A four-state model of the occupation of 3πu in carbon disulfide, bounded by hand

Carbon disulfide, CS₂, is linear, in the order S–C–S along z. It has S–C = 1.56 Å. Take the Coulomb Hamiltonian Ĥ of 10 electrons (28 more are frozen) in 9 orbitals: 5σu² 2πu⁴ 2πg⁴ of Hartree–Fock (RHF) in cc-pVDZ, and the span of their 4 most occupied MP2 natural virtuals. A is the occupation of 3πu, the number of electrons in that shell.

Keep only the RHF determinant Φ and the normalized parts 2πg² → 3πu² of ĤΦ, 2πu² → 3πu² of ĤΦ and 5σu 2πu → 3πu 6σu of ĤΦ. In that order, rounding defines a finite model. With rows separated by semicolons, the energy above Φ's, in 0.01 Eh, is
H = [0, 15, 18, 16; 15, 77, 9, 0; 18, 9, 96, 17; 16, 0, 17, 138],
and A = 0.1B, with
B = [0, 0, 0, 0; 0, 20, 0, 0; 0, 0, 20, 0; 0, 0, 0, 10].
Enclose ⟨B⟩ in the lowest eigenvector ψ of H, whose eigenvalue is E₀. Bounds are rounded outwards.

The bounds on s² and 2sΔ, and the second proof's energy U, are rounded up before they are used. Widths and the percentage come from the printed numbers.

Without its first row and column, H has Gershgorin discs that start at 77 − 9 = 68, 96 − 9 − 17 = 70 and 138 − 17 = 121. By interlacing, its second eigenvalue is at least β = 68. The discs of B give 0 ≤ B ≤ 20. A trial vector with mean energy U and variance σ² is within an angle of ψ whose sine s obeys s² ≤ σ²/(σ² + (β − U)²). If B has mean b and variance Δ² in it, splitting ψ along and across it gives b − 2sΔ − s²(b − 0) ≤ ⟨B⟩ ≤ b + 2sΔ + s²(20 − b).

Φ itself has U = b = 0, σ² = 15² + 18² + 16² = 805 and Δ² = 0. So s² ≤ 805/(805 + 68²) ≈ 0.149, 2sΔ ≤ 0, and ⟨B⟩ lies in [0.0, 3.0].

First-order perturbation theory gives (1, −15/77, −18/96, −16/138), and 20 times that rounds to v = (20, −4, −4, −2). Then v·v = 436, Hv = (−164, −44, −94, −24) and Bv = (0, −80, −80, −20), so U = −2680/436 ≈ −6.1468, σ² = 38244/436 − U² ≈ 49.933, b = 680/436 ≈ 1.560 and Δ² = 13200/436 − b² ≈ 27.84. So s² ≤ 49.933/(49.933 + 74.147²) ≈ 0.00901, 2sΔ ≤ 1.01, and ⟨B⟩ lies in [0.5, 2.8].

Correcting each entry but the first by its residual over H_ii − U gives (20, −4 + 68.6/83.1, −4 + 118.6/102.1, −2 + 36.3/144.1), and 5 times that rounds to v = (100, −16, −14, −9). Then v·v = 10533, Hv = (−636, 142, 159, 120) and Bv = (0, −320, −280, −90), so U = −69178/10533 ≈ −6.567739, σ² = 464341/10533 − U² ≈ 0.94920, b = 9850/10533 ≈ 0.935 and Δ² = 188900/10533 − b² ≈ 17.06. So s² ≤ 0.94920/(0.94920 + 74.568²) ≈ 0.000171, 2sΔ ≤ 0.109, and ⟨B⟩ lies in [0.82, 1.05].

A second proof needs no gap. If H + λB − L is positive, its mean in ψ gives λ⟨B⟩ ≥ L − E₀ ≥ L − U, with U = −6.5677 from the last v. Each L is just under the lowest eigenvalue of H + λB, found numerically, at the best of 12 round λ of each sign. For λ = 0.2 and L = −6.3828 that matrix is [6.3828, 15, 18, 16; 15, 87.3828, 9, 0; 18, 9, 106.3828, 17; 16, 0, 17, 146.3828]. Eliminating from the last row up, exactly but shown rounded, leaves [4.63396, 15, 16.14186; 15, 87.3828, 9; 16.14186, 9, 104.40852], then [2.13838, 13.60857; 13.60857, 86.607], and finally 2.13838 − 13.60857²/86.607 ≈ 7×10⁻⁵. All pivots are positive, so ⟨B⟩ ≥ (−6.3828 + 6.5677)/0.2 = 0.9245.

For λ = −0.2 and L = −6.78 that matrix is [6.78, 15, 18, 16; 15, 79.78, 9, 0; 18, 9, 98.78, 17; 16, 0, 17, 142.78]. Eliminating from the last row up, exactly but shown rounded, leaves [4.98703, 15, 16.09497; 15, 79.78, 9; 16.09497, 9, 96.75591], then [2.3097, 13.50288; 13.50288, 78.94284], and finally 2.3097 − 13.50288²/78.94284 ≈ 8×10⁻⁵. All pivots are positive, so ⟨B⟩ ≤ (−6.78 + 6.5677)/(−0.2) = 1.0615.

The second proof's interval is 1.7 times narrower than the first proof's best. Together they put ⟨B⟩ in [0.9245, 1.05], and this model's ⟨A⟩ in [0.09245, 0.105]. Diagonalization (uncertified) gives E₀ = −6.5747, a second eigenvalue of 73.3 against β = 68, and ⟨B⟩ = 0.992, of whose size the width is 13%. With all ¹Ag states of these orbitals, ⟨A⟩ would be 0.15; the bounds cover neither the truncation nor the rounding.